Replacing the long-range repulsion in a 12-dot piece of the triangular lattice by a short-range lower bound

The dots, with one orbital each, lie on a triangular grid:

 1   2
   3   4   5
 6   7   8   9  10
  11          12

The 20 nearest-neighbour bonds are 1–2–3–4–5, 6–7–8–9–10, 1–3, 2–4, 3–6, 3–7, 4–7, 4–8, 5–8, 5–9, 6–11, 7–11, 9–12 and 10–12. The Hamiltonian is H = −t Σ hᵢⱼ + U Σ nᵢ↑nᵢ↓ + Σ Vᵢⱼnᵢnⱼ, where hᵢⱼ = Σσ (c†ᵢσ cⱼσ + h.c.) hops along a bond. Here t = 1 and U = 8, so energies are in units of t. The last sum has each pair of dots once. At r spacings apart, Vᵢⱼ is 4/r rounded to 0.01.

E₀ is the lowest energy of this finite extended Hubbard model with three electrons. How much of the repulsion can a short-range model keep, while staying below it as an operator?

Bounds are rounded outwards (lower ones down, upper ones up), and the uniform repulsion W is rounded down. Errors come from the printed numbers.

Up to one-body terms the repulsion is ½Σᵢⱼ Vᵢⱼnᵢnⱼ, with Vᵢᵢ = U. Some of its rows are:
dot 1: 8.00, 4.00, 4.00, 2.31, 1.51, 2.31, 2.00, 1.51, 1.15, 0.92, 1.51, 0.92
dot 2: 4.00, 8.00, 4.00, 4.00, 2.31, 2.00, 2.31, 2.00, 1.51, 1.15, 1.51, 1.11
dot 3: 4.00, 4.00, 8.00, 4.00, 2.00, 4.00, 4.00, 2.31, 1.51, 1.11, 2.31, 1.15
dot 4: 2.31, 4.00, 4.00, 8.00, 4.00, 2.31, 4.00, 4.00, 2.31, 1.51, 2.00, 1.51
dot 5: 1.51, 2.31, 2.00, 4.00, 8.00, 1.51, 2.31, 4.00, 4.00, 2.31, 1.51, 2.00
dot 6: 2.31, 2.00, 4.00, 2.31, 1.51, 8.00, 4.00, 2.00, 1.33, 1.00, 4.00, 1.11

Put xᵢ = nᵢ − ρᵢ, with ρ = (0.22, 0.26, 0.33, 0.26, 0.09, 0.26, 0.3, 0.13, 0.26, 0.37, 0.19, 0.33) rounded from the density of H's numerical ground state, so that Σxᵢ = 0; all eigenvalues below are on such neutral vectors. If V − W is positive semidefinite on them, dropping ½x·(V − W)x can only lower the energy. This is Onsager's argument, and it leaves the repulsion W and a one-body potential. The simpler model's ground state, tried in the full H, also gives an upper bound. A uniform on-site W can be as large as V's least eigenvalue, 2.443, whose charge pattern is (0.24, −0.15, −0.45, 0.53, −0.26, 0.18, 0.13, −0.35, 0.41, −0.10, −0.09, −0.08). With W = 2.44, the dropped term's mean in H's numerical ground state is spread over V's eigenvectors as follows.

eigenvalue v | ⟨x²⟩ along it | ½(v − 2.44)⟨x²⟩
2.443 | 0.2435 | 0.0004
2.626 | 0.2527 | 0.024
2.990 | 0.2515 | 0.069
3.369 | 0.2338 | 0.109
3.893 | 0.3224 | 0.234
4.439 | 0.2215 | 0.221
4.478 | 0.2200 | 0.224
4.940 | 0.2110 | 0.264
8.621 | 0.1309 | 0.405
9.543 | 0.1327 | 0.471
14.233 | 0.0382 | 0.225

A small semidefinite program then chooses, for each of three ranges, a W that is positive semidefinite on neutral vectors and makes that mean nearly least, and V − W ⪰ 0 is checked exactly after rounding. The longest-ranged W is not shown. The table has each entry where some W isn't 0.

dot or pair | V | W on-site | W up to one bond
1 | 8.00 | 3.52 | 5.27
2 | 8.00 | 3.36 | 5.51
3 | 8.00 | 1.84 | 4.75
4 | 8.00 | 1.61 | 4.80
5 | 8.00 | 2.50 | 4.43
6 | 8.00 | 3.74 | 5.59
7 | 8.00 | 2.76 | 5.25
8 | 8.00 | 2.15 | 4.78
9 | 8.00 | 2.57 | 5.00
10 | 8.00 | 3.83 | 5.88
11 | 8.00 | 2.77 | 5.89
12 | 8.00 | 3.89 | 5.71
1–2 | 4.00 | 0 | 1.77
1–3 | 4.00 | 0 | 1.33
2–3 | 4.00 | 0 | 1.45
2–4 | 4.00 | 0 | 1.43
3–4 | 4.00 | 0 | 1.16
3–6 | 4.00 | 0 | 1.25
3–7 | 4.00 | 0 | 1.27
4–5 | 4.00 | 0 | 1.29
4–7 | 4.00 | 0 | 1.18
4–8 | 4.00 | 0 | 1.36
5–8 | 4.00 | 0 | 1.40
5–9 | 4.00 | 0 | 1.26
6–7 | 4.00 | 0 | 1.75
6–11 | 4.00 | 0 | 1.99
7–8 | 4.00 | 0 | 1.29
7–11 | 4.00 | 0 | 1.84
8–9 | 4.00 | 0 | 1.32
9–10 | 4.00 | 0 | 1.72
9–12 | 4.00 | 0 | 1.66
10–12 | 4.00 | 0 | 1.97

Each interacting model's energy is certified by Cholesky factorization in every spin sector, in about 0.06 s. The best determinant found gives −2.857, which is 0.369 above the last row's upper bound. Errors are measured from that bound, as shares of this correlation energy.

W | largest eigenvalue of V − W | dropped term's mean in H's state | Σ⟨nᵢ↑nᵢ↓⟩ in the simpler model | E₀ ≥ | E₀ ≤ | lower bound's error
none (Hartree) | 14.23 | 5.001 | 0.17 | −8.884 | −1.908 | 1533%
uniform on-site | 11.79 | 2.246 | 0.08 | −5.768 | −2.742 | 689%
on-site | 11.14 | 1.712 | 0.09 | −5.296 | −2.639 | 561%
up to one bond | 4.97 | 0.432 | 0.04 | −3.687 | −3.192 | 125%
up to two bonds | 0.97 | 0.104 | 0.04 | −3.332 | −3.225 | 29%
all of V | 0.00 | 0.000 | 0.04 | −3.227 | −3.226 | –

Cutting V off in the fluctuations x, while keeping the one-body potential, isn't safe. Taking U alone or U and the bonds' Vᵢⱼ as W leaves least eigenvalues of −5.56 and −5.96 in V − W, and gives energies of about 0.660 and −2.867, both above E₀.